Stark shift of nitryl chloride at 30 kV/cm

Treat nitryl chloride (SMILES O=[N+]([O-])Cl) as a rigid rotor with principal axes a, b and c, ignoring nuclear spin. Its calculated dipole (B3LYP/def2-TZVPPD) is 0.27 D along the a axis. With no angular momentum about the field, a state is a function of the field's direction n = (x, y, z) in the frame (a, b, c). In GHz, with its rounded rotational constants, a coupling of 0.5034 per D·kV/cm and L = −i n×∇ on the unit sphere,

H = 13.4 L_x² + 5.03 L_y² + 3.66 L_z² − 4.08x.

Bound its lowest eigenvalue E, and how well 30 kV/cm orients the dipole. All claims are about this model, not about experiment.

Bounds, including derived ones and any figure marked "at least", are rounded outwards (lower ones down, upper ones up). Gaps and percentages come from the printed bounds.

The field term alone gives E ≥ −4.08. To use the kinetic energy, take Barta's bound E ≥ min Hψ/ψ with ψ = exp(k·n). The linear part of this local energy is (8.69k_x − 4.08)x, when k_y = k_z = 0, and the rest is −13.4(n×k)_x² − 5.03(n×k)_y² − 3.66(n×k)_z². Cancelling the linear part, with k ≈ (0.47, 0, 0), proves E ≥ −1.109. The better choice k = (0.4, 0, 0) has

Hψ/ψ ≈ −0.604x − 0.5856y² − 0.8048z².

Add 0.805(x² + y² + z² − 1), which is zero, and complete the squares:

0.805(x − 0.3752)² + 0.2194y² + 0.0002z² − 0.9183.

Done in exact fractions, this gives E ≥ −0.919.

From above, k = (0.45, 0, 0) has |⟨n⟩| = coth 2|k| − 1/(2|k|) = 0.284956, with |k| = 0.450000, and energy (0.284956/0.450000)(4.345·0.45² − 4.08·0.45). Hence E ≤ −0.6054.

For a convergent ladder, keep the spherical harmonics up to J, and within the rest replace the field term by its minimum, −4.08. That lowers H and leaves only shell J + 1 coupled; higher shells lie above 3.66(J + 2)(J + 3) − 4.08. At J = 0 the coupled levels solve E = −4.08²/[3(4.610 − E)], the rest of shell 1 lies at 12.980 and 14.350, and the bound is the least of all these.

J | lower | Ritz (upper) | gap/|E| | time
0 | −1.00 | 0 | 165% | 5 ms
1 | −0.610 | −0.597 | 2.1% | 5 ms
2 | −0.607740 | −0.607704 | 0.0059% | 5 ms
3 | −0.60773701 | −0.60773697 | 6.6×10⁻⁶% | 6 ms

So the exponentials miss E by 51% from below and 0.38% from above, and the ladder passes them at J = 1 and J = 2. Second-order perturbation theory, −(4.08²/8.69)/3 = −0.6385, is too low by at least 0.030. Harmonic libration about the field, with quanta 5.465 and 6.407, gives half their sum less 4.08, or 1.856, too high by at least 2.4.

E is concave in the field, and its slope against the relative field is −4.08⟨cos⟩, for the angle between dipole and field. At 29.7 and 30.3 kV/cm it is at least −0.596184 and −0.619387, against at most −0.607736 midway. So (−0.596184 + 0.607736)/0.01 ≤ 4.08⟨cos⟩ ≤ (−0.607736 + 0.619387)/0.01, and for nitryl chloride ⟨cos⟩ lies in [0.2831, 0.2856]. The next eigenvalue of this H, 8.69 above E without a field, lies in [9.039949, 9.039952] by the last row's matrices, which is 9.64768 to 9.64769 above it.

Gaps and ratios use the printed bounds unless stated. Intermediate decimals and uncertified values are each rounded from full precision. The comparisons with E use the table's best bounds, which are tighter than the worked exponentials'.